Josephson array at offset charge 2/5 on the stacked honeycomb lattice: moment bootstrap

On the infinite stacked honeycomb lattice (honeycomb layers directly above one another), each site has a phase θ and an integer charge n = −i∂/∂θ. A site has 3 in-plane bonds and 2 interlayer bonds. With ν = n − 2/5 and θ_ij = θ_i − θ_j,
H = ½ Σ ν_i² − 0.1 Σ_in-plane cos θ_ij − 0.025 Σ_interlayer cos θ_ij.
Bound the ground-state energy per site, e.

Bounds and proved ranges are rounded outwards (lower ends down, upper ends up). Gaps come from the rounded bounds.

A first lower bound is an uncertainty relation. Let C + iS = 0.1 Σ_in-plane exp i(θ − θ_j) + 0.025 Σ_interlayer exp i(θ − θ_j) around a site, so that C² + S² ≤ 0.1225. For A = ν − i(0.8)S, A†A ≥ 0 reads ν² ≥ 0.8C − 0.64S². A site's energy is at least ½ν² − ½C ≥ 0.32C² − 0.1C − 0.0392, so e ≥ −0.048. Using instead ν² ≥ 0.16 and C ≤ 0.35 gives −0.095.

Trial states give the upper bounds 0.0655 from a mean-field product with ⟨n⟩ = 0.25 and |⟨exp iθ⟩| = 0.52; 0.0632 from a product of clusters of 4 sites.

The bootstrap works with the moments of a large periodic lattice's ground state, which stays a ground state when averaged over the space group, complex conjugation and the global phase. Let 1 be a neighbour of site 0 across an in-plane bond and 2 be a neighbour across an interlayer bond, with a prime for another such neighbour, and average over the choices. Products are Weyl-ordered. Then
e = ½⟨ν²⟩ − 0.15⟨cos(θ₀ − θ₁)⟩ − 0.025⟨cos(θ₀ − θ₂)⟩.
Minimizing this under constraints that the ground state obeys gives a lower bound. For any operators O, the matrix ⟨O†O′⟩ is positive (positivity), and ⟨[H, O]⟩ = 0 (stationarity). As no O can lower the energy, the matrix G(O, O′) = ½⟨O†[H, O′] + O′†[H, O]⟩ is positive too (stability). For example,
⟨[H, ν₀ exp i(θ₀ − θ₁)]⟩ = −0.05 − 0.1⟨cos(θ₁ − θ₁′)⟩ − 0.025⟨cos(θ₁ − θ₂)⟩ − ⟨ν₀ν₁ cos(θ₀ − θ₁)⟩ + ⟨ν₀² cos(θ₀ − θ₁)⟩ + 0.05⟨cos(2θ₀ − 2θ₁)⟩ + 0.1⟨cos(2θ₀ − θ₁ − θ₁′)⟩ + 0.025⟨cos(2θ₀ − θ₁ − θ₂)⟩ = 0
⟨[H, ν₀ exp i(θ₀ − θ₂)]⟩ = −0.0125 − 0.15⟨cos(θ₁ − θ₂)⟩ − 0.0125⟨cos(θ₂ − θ₂′)⟩ − ⟨ν₀ν₂ cos(θ₀ − θ₂)⟩ + ⟨ν₀² cos(θ₀ − θ₂)⟩ + 0.0125⟨cos(2θ₀ − 2θ₂)⟩ + 0.15⟨cos(2θ₀ − θ₁ − θ₂)⟩ + 0.0125⟨cos(2θ₀ − θ₂ − θ₂′)⟩ = 0
G(exp(iθ), exp(iθ)) = 1/2 + ⟨ν⟩
G(exp(−iθ), exp(−iθ)) = 1/2 − ⟨ν⟩
G(exp i(θ₀ − θ₁), exp i(θ₀ − θ₁)) = 1

The first rung is positivity for the operators 1, ν₀, and ν_j and exp ±iθ_0j for the 5 neighbours j of site 0. Later rungs add stationarity and stability, which grow with the moments in use, and these groups of operators (not counting any that the first rung has):
phases (20 operators): exp iθ within two steps
far (54 operators): ν and exp iθ_ij on bonds with an end within one step
two-step (48 operators): exp iθ_ik for two-step paths ijk that contain site 0
doubles (70 operators): exp 2iθ_ij on bonds at site 0, and exp ±i(θ_ji + θ_jk) for paths ijk that contain site 0
kicks (64 operators): exp iθ_i times 1, ν_i, ν_j or exp iθ_ij, and adjoints, on the same bonds
currents (20 operators): ν_i exp ±iθ_ij there
integers: ⟨O†N(N − 1)O′⟩ is positive for phase factors O, as N = n₀ or n₀ + n_j is a whole number
Each dual certificate is checked in interval arithmetic. Its residual is controlled by a priori bounds from ⟨ν²⟩ ≤ 0.52, which holds because e is at most the energy of n = 0.

Each row keeps the earlier constraints. Where there was a choice, the first column shows the gap that each candidate would leave, and the best was taken. Gaps to 0.0632 are relative to the best trial state's gain over the state n = 0, which is 0.08 − 0.0632 = 0.0168.
gap if added | added | moments | largest matrix | e ≥ | gap | seconds (other candidates excluded)
– | first rung | 23 | 17 | −0.0329 | 572% | 0.02
phases 572%, far 555%, two-step 504%, doubles 496%, kicks 451%, currents 452%, integers 299%, stationarity 572%, stability 572% | integers | 117 | 17 | 0.0130 | 299% | 0.04
phases 292%, far 279%, two-step 242%, doubles 233%, kicks 117%, currents 119%, stationarity 275%, stability 299% | kicks | 145 | 32 | 0.0436 | 117% | 0.1
phases 116%, far 117%, two-step 115%, doubles 117%, currents 105%, stationarity 101%, stability 117% | stationarity | 145 | 32 | 0.0462 | 101% | 0.09
phases 101%, far 98%, two-step 100%, doubles 101%, currents 97%, stability 101% | currents | 148 | 37 | 0.0469 | 97% | 0.09
phases 97%, far 81%, two-step 76%, doubles 93%, stability 97% | two-step | 497 | 85 | 0.0505 | 76% | 0.6
phases 76%, far 70%, doubles 71%, stability 76% | far | 699 | 139 | 0.0514 | 70% | 1
phases 70%, doubles 66%, stability 70% | doubles | 1141 | 209 | 0.0521 | 66% | 6
phases 66%, stability 66% | phases | 1141 | 209 | 0.0521 | 66% | 4
– | stability | 1251 | 209 | 0.0521 | 66% | 7
The last rung has 65 stationarity equations. Its gap is 430% without integers, 93% without currents, 77% without two-step, 75% without stationarity, 71% without far, 70% without doubles and still 66% without any one of phases, kicks or stability.

Some optimal moments of the first and last rungs follow. They are uncertified, and quantities at an optimum use their unrounded values. Extremizing a moment on the last rung, with the energy held below the best trial state's, proves a range for it. A dash marks a first-rung moment that isn't in e, or a range that wasn't calculated.
moment | first rung | last rung | proved range
⟨ν⟩ | – | −0.13 | −0.35 to 0.10
⟨ν²⟩ | 0.052 | 0.229 | 0.183 to 0.283
⟨cos(θ₀ − θ₁)⟩ | 0.34 | 0.37 | 0.16 to 0.46
⟨cos(θ₀ − θ₂)⟩ | 0.310 | 0.307 | –
⟨ν₀ν₁⟩ | – | −0.021 | –
⟨cos(2θ₀ − 2θ₁)⟩ | – | 0.007 | –
The mean charge ⟨n⟩ = ⟨ν⟩ + 2/5 is strictly between 0 and 1, which excludes a Mott insulator of integer filling. In all, 0.0521 ≤ e ≤ 0.0632.

With integers, kicks, stationarity, currents and two-step added, at other Josephson couplings:
factor | e ≥ | trial state's e | ⟨ν⟩
1/4 | 0.079486 | 0.079513 | −0.4001 to −0.3990
1/2 | 0.07737 | 0.07806 | −0.41 to −0.24
2 | −0.029 | −0.001 | −0.32 to 0.24
4 | −0.225 | −0.177 | −0.33 to 0.32